²¹³Pb in the g9/2–i11/2–j15/2 shell model with a Gaussian force, spin 1/2

²¹³Pb is modelled as five neutrons outside an inert ²⁰⁸Pb core, in the finite basis of the orbits 1g9/2, 0i11/2 and 0j15/2 at ε = 0, 0.8 and 1.4 MeV. They interact only through the force v exp(−r₁₂²/(0.8 b)²), for oscillator orbitals of length b, with v = −40 MeV in spin singlets and 8 MeV in triplets. Bound E, the lowest of the 317 levels with spin I = 1/2 and either parity.

Bounds are rounded outwards (lower ones down, upper ones up). Gaps come from the printed numbers, and each set of other percentages is rounded to sum to 100%, counting any unlisted rest.

Diagonal elements of the interaction V, in MeV:
g9/2–g9/2, J = 0, 2, 4, 6, 8: −0.92, −0.32, −0.15, −0.09, −0.05
g9/2–i11/2, J = 1…10: 0.22, 0.13, 0.08, 0.03, 0.03, −0.04, 0.01, −0.12, −0.02, −0.45
g9/2–j15/2, J = 3…12: −0.55, −0.12, −0.20, −0.04, −0.13, −0.01, −0.08, 0.01, −0.05, 0.08
i11/2–i11/2, J = 0, 2, 4, 6, 8, 10: −0.92, −0.41, −0.19, −0.11, −0.06, −0.02
i11/2–j15/2, J = 2…13: 0.29, 0.16, 0.12, 0.03, 0.08, −0.05, 0.06, −0.13, 0.05, −0.28, 0.05, −0.94
j15/2–j15/2, J = 0, 2, 4, 6, 8, 10, 12, 14: −1.02, −0.48, −0.24, −0.14, −0.09, −0.06, −0.03, −0.02
Between J = 0 pairs in g9/2, i11/2, j15/2, V ≈ [−0.92, −0.46, −0.45; −0.46, −0.92, −1.22; −0.45, −1.22, −1.02].

Average over all determinants of (g9/2)⁵. Pair counts times means of the unrounded V are 10·(−0.129) for g9/2–g9/2. With Σε = 0, this centroid, taken without regard to spin, is −1.29.

H is the sum over 10 pairs of V + (ε₁ + ε₂)/4, whose lowest eigenvalues are at least −2.023 (J = 0⁺), −0.677 (J = 2⁺), −0.547 (J = 0⁺) and −0.391 (J = 13⁻). So E ≥ 10·(−2.023) ≥ −20.23. By Sasaki's bound one pair state holds at most (5 − 1)/2 = 2 pairs, so filling the multiplets gives E ≥ 2·(−2.023) + 8·(−0.677) ≥ −9.47.

Minimizing ⟨H⟩ over two-body density matrices that obey necessary conditions gives a lower bound. Coupled to good angular momentum, the matrix has 91 entries, with ⟨I²⟩ = 3/4. D, Q and G require ⟨O†O⟩ ≥ 0 for O = aa, a†a† and a†a, and T1 and T2 require ⟨O†O + OO†⟩ ≥ 0 for a†a†a† and a†a†a, in blocks labelled by the rank and parity of O. Where a row's optimum clearly violates a block not yet imposed, one is named.
conditions | blocks, largest size | E ≥ | gap | violated eigenvalue | time
D | 25, 4 | −14.30 | 524% | G(1⁺): −0.40 | 20 ms
DQ | 50, 4 | −14.30 | 524% | G(1⁺): −0.40 | 70 ms
DG | 53, 5 | −3.38 | 80% | T2(3/2⁺): −0.084 | 0.1 s
DQG | 78, 5 | −3.38 | 80% | T2(3/2⁺): −0.084 | 0.1 s
+T1 | 117, 24 | −3.38 | 80% | T2(3/2⁺): −0.084 | 0.5 s
+T2 | 160, 73 | −3.36 | 79% | – | 6 s
From above, diagonalization in the better parity sector (11,944 states, 3 s) gives −1.42. So −3.36 ≤ E ≤ −1.42 MeV, with the lower bound from the +T2 row, whose own certificate isn't printed. Gaps to that upper bound are shares of 2.46 MeV, the depth of V's lowest eigenvalue.

In the trial state, the DQG certificate's squares make up its gap of 1.96 MeV (G 99%, D 1%). Of its 28 G blocks, these matter most. Listed, from unrounded values, are the lowest eigenvalue at the DQ optimum, the MeV lost if the block is dropped, its squares' value in the trial state, and the main transitions in its leading square.
block | eigenvalue | loss | value | transitions
(1⁺) | −0.40 | 0.88 | 0.08 | 47% j15/2→j15/2, 31% i11/2→i11/2, 13% g9/2→g9/2
(2⁻) | −0.38 | 0.099 | 0.002 | 73% j15/2→i11/2, 27% i11/2→j15/2
(3⁻) | −0.30 | 0.056 | 0.07 | 44% j15/2→g9/2, 38% j15/2→i11/2, 14% i11/2→j15/2
(3⁺) | −0.34 | 0.036 | 0.59 | 57% j15/2→j15/2, 27% g9/2→g9/2, 11% i11/2→i11/2
(5⁺) | −0.34 | 0.026 | 0.26 | 75% j15/2→j15/2, 17% g9/2→g9/2, 7% i11/2→i11/2
(7⁺) | −0.34 | 0.021 | 0.31 | 60% j15/2→j15/2, 35% g9/2→g9/2, 5% i11/2→i11/2
(4⁻) | −0.23 | 0.011 | 0.02 | 66% j15/2→i11/2, 26% i11/2→j15/2, 7% j15/2→g9/2
(9⁺) | −0.34 | 0.0096 | 0.30 | 56% j15/2→j15/2, 34% g9/2→g9/2, 7% i11/2→g9/2

The orbits' occupations (uncertified), and the number of pairs in the fullest J = 0 state:
optimum | g9/2 | i11/2 | j15/2 | pairs
DQ | 1.14 | 2.14 | 1.71 | 6.47
DQG | 3.68 | 0.87 | 0.45 | 2.06
+T1 | 3.68 | 0.87 | 0.45 | 2.06
+T2 | 3.72 | 0.85 | 0.44 | 2.06
diagonalization | 4.92 | 0.06 | 0.02 | <0.001

The lowest level of each of these spins, with the same H, has these two lower bounds and upper bound:
I | DQG | +T2 | E ≤
1/2 | −3.38 | −3.36 | −1.42
3/2 | −3.38 | −3.35 | −1.75
5/2 | −3.37 | −3.34 | −1.86
7/2 | −3.36 | −3.32 | −2.00
9/2 | −3.35 | −3.30 | −2.68
11/2 | −3.33 | −3.27 | −2.07
13/2 | −3.31 | −3.23 | −1.81
These figures can't order I = 1/2, 3/2, 5/2, 7/2, 11/2 or 13/2 against I = 9/2.